Lower bounds from spin-reflection positivity for a C₁₁H₁₁ radical with one square in the Hubbard model

The molecule is C₁₁H₁₁, with the SMILES [CH2]C=C1C=CC1=CC(=C)C=C. Its 11 carbons, numbered in that order, have one π orbital each, and the 11 bonds are 1–2–…–9, 10–11, 3–6 and 8–10. The Hamiltonian is H = −t Σ hᵢⱼ + U Σ nᵢ↑nᵢ↓, where hᵢⱼ = Σσ (c†ᵢσ cⱼσ + h.c.) hops along a bond. Here t = 1 and U = 8, so energies are in units of t.

E(M) is the lowest energy of this finite lattice model with 11 π electrons and Sᶻ = M, that is, with total spin at least M. We certify these energies and the spin gap.

Bounds are rounded outwards (lower ones down, upper ones up), unless marked ≈. Differences and percentages come from the printed numbers, and errors marked < are rounded up.

Atoms 1, 3, 5, 7, 9 and 10 form one sublattice, against five in the other, and we start from half the difference, M = 1/2. Exchange particles and holes for the down spins, with a sign on one sublattice. A state becomes a 462×462 matrix W, indexed by the occupations a of six up electrons and b of six down holes. H acts as L(W) = TW + WT + D∘W, where T is the spinless hopping, ∘ multiplies entries, and D(a, b) = 48 − 8a·b. The cross term is minus a Gram matrix.

Replacing a Hermitian W by |W| can't raise that term and changes no other, so some lowest state has W₀ ⪰ 0 (Lieb). If W ≻ 0 and L(W) ⪰ eW, then E(1/2) tr(W₀W) = tr(W₀L(W)) ≥ e tr(W₀W). This matrix form of Barta's bound needs only 462×462 factorizations for 213,444 amplitudes. The Hückel levels are ±2.329, ±1.830, ±1.170, ±0.826, ±0.421 and 0. W = 1 has L(W) = 2T, so the lowest six give e ≈ 2×(−6.576) = −13.152. The best determinant found gives −2.68094 and a converged Lanczos vector −3.53281. Errors below are measured from the latter, as shares of the correlation energy between the two, 0.85187.

The matrix exp(−βT) is a projected spin-density-wave state, and multiplying its entries by exp(−gD), a Gutzwiller factor, keeps it positive. With tr W² = 1 and δ = 10⁻⁷ added to the diagonal, the largest e and the Rayleigh quotient bracket E(1/2) (a dash is below −100):

β | g = 0 | g = 0.05 | g = 0.1 | g = 0.2 | g = 0.3
0.1 | [−8.6, −1.8] | [−10.0, −1.3] | [−11.0, −0.9] | [−12.2, −0.4] | [−12.7, −0.2]
0.2 | [−5.2, −2.78] | [−7.3, −2.3] | [−9.0, −1.7] | [−11.1, −0.8] | [−12.2, −0.4]
0.3 | [−12.8, −2.81] | [−5.2, −2.83] | [−7.3, −2.3] | [−10.2, −1.2] | [−11.8, −0.6]
0.5 | [−51, −1.4] | [−11.3, −2.91] | [−4.8, −2.98] | [−8.6, −1.8] | [−11.0, −0.9]
1 | [–, 3.0] | [−36, −1.1] | [−10.3, −2.93] | [−6.7, −2.71] | [−9.6, −1.5]
2 | [–, 6.6] | [−58, 1.4] | [−21, −1.8] | [−8.7, −2.95] | [−9.2, −1.8]

The best lower bound here, at β = 0.5 and g = 0.1, errs by 149%, and the best upper bound, at the same point, by 65%. Lanczos vectors grown from W = 1 needn't be positive, so δ is tuned for their lower bounds.

steps | least eigenvalue of W | δ | E(1/2) ≥ | error | E(1/2) ≤ | error
4 | −2×10⁻⁴ | 0.03 | −5.29 | 206% | −2.948 | 69%
8 | −0.02 | 0.1 | −7.02 | 409% | −3.333 | 23%
12 | −0.009 | 0.03 | −8.58 | 592% | −3.457 | 8.9%
16 | −0.01 | 0.1 | −9.53 | 704% | −3.505 | 3.3%
24 | −0.003 | 0.03 | −9.42 | 691% | −3.5297 | 0.37%
32 | −6×10⁻⁴ | 0.003 | −7.51 | 467% | −3.53259 | 0.026%
48 | −8×10⁻⁶ | 3×10⁻⁵ | −4.43 | 105% | −3.53281 | <0.002%

After 164 Lanczos steps, W's eigenvalues begin 0.488, 0.289, 0.251, 0.240 and 0.225. With δ = 10⁻¹⁰ it proves −3.53282 ≤ E(1/2) ≤ −3.53281, in 5.6 s. Other sectors go the same way.

M | size of W | free electrons | E(M) ≥ | E(M) ≤ | E(M) − E(M − 1)
1/2 | 462 | −13.152 | −3.5329 | −3.5328 | –
3/2 | 330 | −12.310 | −3.2235 | −3.2234 | [0.3093, 0.3095]
5/2 | 165 | −10.658 | −2.8100 | −2.8099 | [0.4134, 0.4136]
7/2 | 55 | −8.318 | −2.1848 | −2.1847 | [0.6251, 0.6253]
9/2 | 11 | −4.658 | −1.2010 | −1.2009 | [0.9837, 0.9839]
11/2 | 1 | 0.000 | 0.0000 | 0.0000 | [1.2009, 1.2010]

So the ground state is a doublet, and the lowest state of higher spin is 0.3093 to 0.3095 above it, against 0.842 for free electrons.